Ground-state bootstrap of three coupled Kerr oscillators with two-photon driving

Bosonic modes a, b and c have, with no cut-off on the number of quanta,
  H = a†²a² − 3a†a − (a†² + a²) + b†²b² + 2b†b + 3(b†² + b²) + 2c†²c² − 2c†c − (a†b + b†a) + (b†c† + bc) + 0.25a†c†ac.
Bound its lowest eigenvalue E₀ on both sides.

Bounds, including derived ones, are rounded outwards (lower ones down, upper ones up). Widths and growth factors come from the printed numbers.

Means are taken in a ground state, averaged over (a, b, c) → (−a, −b, −c) and complex conjugation, so they are real. The equations of motion are
  [a, H] = 2a†a² + 0.25c†ac − 2a† − 3a − b
  [b, H] = 2b†b² − a + 6b† + 2b + c†
  [c, H] = 0.25a†ac + 4c†c² + b† − 2c
Stationarity, ⟨[O, H]⟩ = 0, gives
  O = a²: 4⟨a†a³⟩ + 0.5⟨c†a²c⟩ − 4⟨a²⟩ − 4⟨a†a⟩ − 2⟨ab⟩ − 2 = 0
  O = a†b: −2⟨a†b†a²⟩ + 2⟨b†²ab⟩ − 0.25⟨b†c†ac⟩ − ⟨a†a⟩ + 8⟨ab⟩ + 5⟨b†a⟩ + ⟨ac⟩ + ⟨b†b⟩ = 0
  O = ab: 2⟨a†a²b⟩ + 2⟨b†ab²⟩ + 0.25⟨c†abc⟩ − ⟨a²⟩ − ⟨ab⟩ + 4⟨b†a⟩ + ⟨c†a⟩ − ⟨b²⟩ = 0
  O = b²: 4⟨b†b³⟩ − 2⟨ab⟩ + 6⟨b²⟩ + 12⟨b†b⟩ + 2⟨c†b⟩ + 6 = 0
  O = c²: 0.5⟨a†ac²⟩ + 8⟨c†c³⟩ + 2⟨c†b⟩ = 0
No operator lowers the ground energy, so ⟨O†[H, O]⟩ ≥ 0:
  O = a: −2⟨a†²a²⟩ − 0.25⟨a†c†ac⟩ + 2⟨a²⟩ + 3⟨a†a⟩ + ⟨b†a⟩ ≥ 0
  O = a†: 2⟨a†²a²⟩ + 0.25⟨a†c†ac⟩ − 2⟨a²⟩ + ⟨a†a⟩ − ⟨b†a⟩ + 0.25⟨c†c⟩ − 3 ≥ 0
  O = b: −2⟨b†²b²⟩ + ⟨b†a⟩ − 6⟨b²⟩ − 2⟨b†b⟩ − ⟨bc⟩ ≥ 0
  O = b†: 2⟨b†²b²⟩ − ⟨b†a⟩ + 6⟨b²⟩ + 6⟨b†b⟩ + ⟨bc⟩ + 2 ≥ 0
  O = a†a: 4⟨a²⟩ + ⟨b†a⟩ ≥ 0
  O = a†b: 2⟨a†²b†a²b⟩ − 2⟨a†b†²ab²⟩ + 0.25⟨a†b†c†abc⟩ + ⟨a†b†a²⟩ − 2⟨b†a²b⟩ − 6⟨a†ab²⟩ − ⟨a†b†ab⟩ − ⟨a†abc⟩ − ⟨b†²ab⟩ − 2⟨b†²b²⟩ + 0.25⟨b†c†bc⟩ + ⟨b†a⟩ − 6⟨b²⟩ − 5⟨b†b⟩ − ⟨bc⟩ ≥ 0

By themselves, squares O†O with O above degree 2 add nothing, since their leading terms can't cancel. They count in the rows that impose both ⟨O†O⟩ ≥ 0 and ⟨O†[H, O]⟩ ≥ 0. The table has the least and greatest ⟨H⟩ that the constraints allow, for all O up to a degree, from exactly checked semidefinite duals. The width between them is relative to 1.55, the best upper bound's gain over the best coherent state, whose energy is about −13.478.

constraints | free moments | lower | upper | width | seconds
squares only | 78 | −15.85 | none | — | 0.2
both, degree 2 | 144 | −15.81 | −6.15 | 6.2 | 0.9
both, degree 3 | 502 | −15.19 | −13.93 | 0.81 | 70

A trial state with 18 oscillator states a mode gives E₀ ≤ −15.03. With constraints left out at degree 3, each bound's distance from the opposite end of the best interval, [−15.19, −15.03], grows by the factor in brackets:

restriction | lower | upper
O above degree 2 only annihilates | −15.68 (×4.1) | −9.25 (×4.7)
O above degree 2 has at most one creation operator | −15.29 (×1.6) | −11.88 (×2.6)
no O above degree 2 mixes modes | −15.47 (×2.8) | −10.13 (×4.0)
⟨O†[H, O]⟩ ≥ 0 only to degree 2, stationarity kept | −15.20 (×1.1) | −13.16 (×1.6)
⟨O†O⟩ only to degree 2 | −15.46 (×2.7) | −11.62 (×2.8)

With ⟨H⟩ at most the trial state's energy, the constraints bound other means, beside uncertified values.

mean of | certified at degree 3 | an optimum with squares only
a†a | [2.36, 2.72] | 2.62
b†b | [2.17, 2.44] | 2.16
c†c | [1.03, 1.16] | 1.08
a†²a² | [4.2, 5.9] | 5.34
a†² + a² | [2.8, 4.0] | 3.75
a†b + b†a | [1.56, 2.35] | 1.98
a†b† + ab | [−1.56, −0.75] | −1.00
a†b†ab | [5.1, 6.3] | 5.72

The best coherent state, rounded to a = 1.5 + 0.4i, b = 0.1 + 1.5i and c = −0.1 + 0.9i, gives E₀ ≤ −13.435. The ratio ⟨a†²a²⟩/⟨a†a⟩² is in [0.56, 1.06], which doesn't decide between bunching and antibunching.